Two qubits with YY coupling, and one mode with transverse coupling

With Pauli matrices X, Y, Z and an untruncated oscillator a, in units of a's quantum,
H = 0.5(Z₁ + Z₂) + 0.25Y₁Y₂ + a†a + 0.8(X₁ + X₂)(a + a†).
Bound the ground energy E from below, by sums of squares and by constraints on the ground state's moments.

Bounds are rounded outwards (lower ones down, upper ones up). Gaps and percentages come from the printed numbers, unless stated otherwise.

H is real and commutes with Z₁Z₂(−1)^(a†a) and the relabelling (2 → 1, 1 → 2). A Ritz state with up to 16 quanta gives E ≤ −2.68031, which is S ≈ 1.65 below the uncoupled level at −1.031. Dropping the square A†A with A = 0.8(X₁ + X₂) + a leaves −1.28 + 0.5(Z₁ + Z₂) − 1.28X₁X₂ + 0.25Y₁Y₂, so E ≥ −3.1079, a gap of 0.26 S.

Any other squares A†A may be dropped too, if what remains acts on the qubits alone. Letting A combine a, a† and qubit operators of the same symmetry gives −2.7827, closing 76% of that gap. Further terms in A, the best pair first, with the runners-up in brackets:
Z₁Z₂a and Z₁Z₂a†: −2.7257, 89% closed (in their place, the pair with Y₁Y₂a would reach about −2.7279 and that with X₁X₂a −2.7380).
X₁X₂a and X₁X₂a†: −2.7066, 94% closed (in their place, the pair with Y₁Y₂a would reach about −2.7066 and that with (Z₁a + Z₂a) −2.7168).

Pruned and rounded, such a certificate is H = R + Σ Qᵢⱼvᵢ†vⱼ, with Q positive semidefinite and given by its lower triangle:
v = (X₁ + X₂, X₁Z₂ + Z₁X₂, i(Y₁Z₂ + Z₁Y₂), a, a†, X₁X₂a, X₁X₂a†, Z₁Z₂a, Z₁Z₂a†),
Q = [0.625; 0.158, 0.044; 0.027, 0, 0.029; 0.384, 0.102, 0.001, 0.249; −0.384, −0.102, 0, −0.247, 0.249; 0.386, 0.098, 0.014, 0.239, −0.239, 0.241; 0.386, 0.098, 0.015, 0.239, −0.239, 0.239, 0.241; 0.002, −0.003, 0.014, −0.008, 0.008, 0, 0, 0.01; 0.002, −0.003, 0.014, −0.008, 0.008, 0, 0, 0.008, 0.01].
Expanding reproduces H's terms with oscillators, here up to adjoints and relabelling:
X₁a: 0.384 − 0.384 + 0.386 + 0.386 + 0.014 + 0.014 = 0.8
a†a: 0.249 + 0.249 + 0.241 + 0.241 + 0.01 + 0.01 = 1
iY₁a: 0.098 − 0.098 + 0.003 − 0.003 = 0
X₁Z₂a: 0.102 − 0.102 = 0
iY₁Z₂a: −0.002 + 0.002 − 0.001 − 0.014 + 0.015 = 0
a²: −0.247 + 0.239 + 0.008 = 0
X₁X₂a²: 0.239 − 0.239 = 0
X₁X₂a†a: 2·0.239 − 2·0.239 = 0
Z₁Z₂a²: −0.008 + 0.008 = 0
Z₁Z₂a†a: −2·0.008 + 2·0.008 = 0
What remains is R = −1.896 + 0.184(Z₁ + Z₂) − 0.83X₁X₂ + 0.054Y₁Y₂ + 0.092Z₁Z₂, whose lowest eigenvalue gives E ≥ −2.764. This short version closes 80% of the first gap.

Allowing every A that is linear in the oscillator is the same as minimizing ⟨H⟩ over moments of degree 2 with all ⟨A†A⟩ ≥ 0, and gives −2.7066. An eigenstate also has ⟨[H, O]⟩ = 0, which that optimum violates. Of the most violated cases, these four gain most, with shares from unrounded bounds:
[H, X₁Z₂a] = −0.8Z₂ − 0.8iX₁Y₂ − X₁Z₂a + iY₁Z₂a − 1.6i(X₁Y₂a² + X₁Y₂a†a) has the mean −0.27. Imposed alone, it closes 46% of what is left.
[H, X₁X₂a²] = −1.6(X₁a + X₂a) − 2X₁X₂a² + i(X₁Y₂a² + Y₁X₂a²) has the mean 0.23. Imposed alone, it closes 14% of what is left.
[H, iY₁a] = −0.8Z₁ − 0.8iY₁X₂ + X₁a − iY₁a − 1.6(Z₁a² + Z₁a†a) has the mean 0.27. Imposed alone, it closes 10% of what is left.
[H, X₁a] = −0.8 − 0.8X₁X₂ − X₁a + iY₁a − 0.5iZ₁Y₂a has the mean 0.044. Imposed alone, it closes 8.3% of what is left.
A ground state has ⟨O†[H, O]⟩ ≥ 0 as well, since O cannot lower its energy. One case limits the fourth moment:
O = a²: ⟨1.6(X₁a†²a + X₂a†²a) + 2a†²a²⟩ ≤ 0.

In the table O runs over the products whose commutator fits the degree, and ⟨Oᵢ†[H, Oⱼ]⟩ is a positive matrix.
constraints | moments | lower bound | gap/S | time
degree 2: squares | 19 | −2.7066 | 0.016 | 10 ms
and [H, O] | 19 | −2.6845 | 0.0025 | 20 ms
and O†[H, O] | 19 | −2.6815 | 7.2e-4 | 40 ms
degree 4: squares alone | 44 | −2.7066 | 0.016 | 40 ms
and O†[H, O] for O = a² | 44 | −2.6877 | 0.0045 | 30 ms
and [H, O] | 44 | −2.6822 | 0.0011 | 30 ms
and O†[H, O] | 44 | −2.68043* | 7.3e-5 | 0.1 s
*Proved, but the solver was too inaccurate to tell whether these constraints give more.
Squares of degree 4 alone gain nothing, as their quartic terms cannot cancel. The solver's residuals are bounded with the ground state's ‖aᵏψ‖ ≤ 1.6ᵏ, which follows from taking those powers for O. Maximizing ⟨H⟩ under the last row's constraints gives E ≤ −2.6756 with no trial state.

With ⟨H⟩ held below the Ritz bound, the sixth row encloses these moments of the equal mixture of ground states:
moment | first row's optimum (uncertified) | proved
⟨Z₁⟩ | −0.233 | [−0.24, −0.22]
⟨Y₁Y₂⟩ | −0.141 | [−0.08, −0.06]
⟨X₁a⟩ | −1.498 | [−1.51, −1.47]
⟨a²⟩ | 2.396 | [2.36, 2.41]
⟨a†a⟩ | 2.354 | [2.30, 2.38]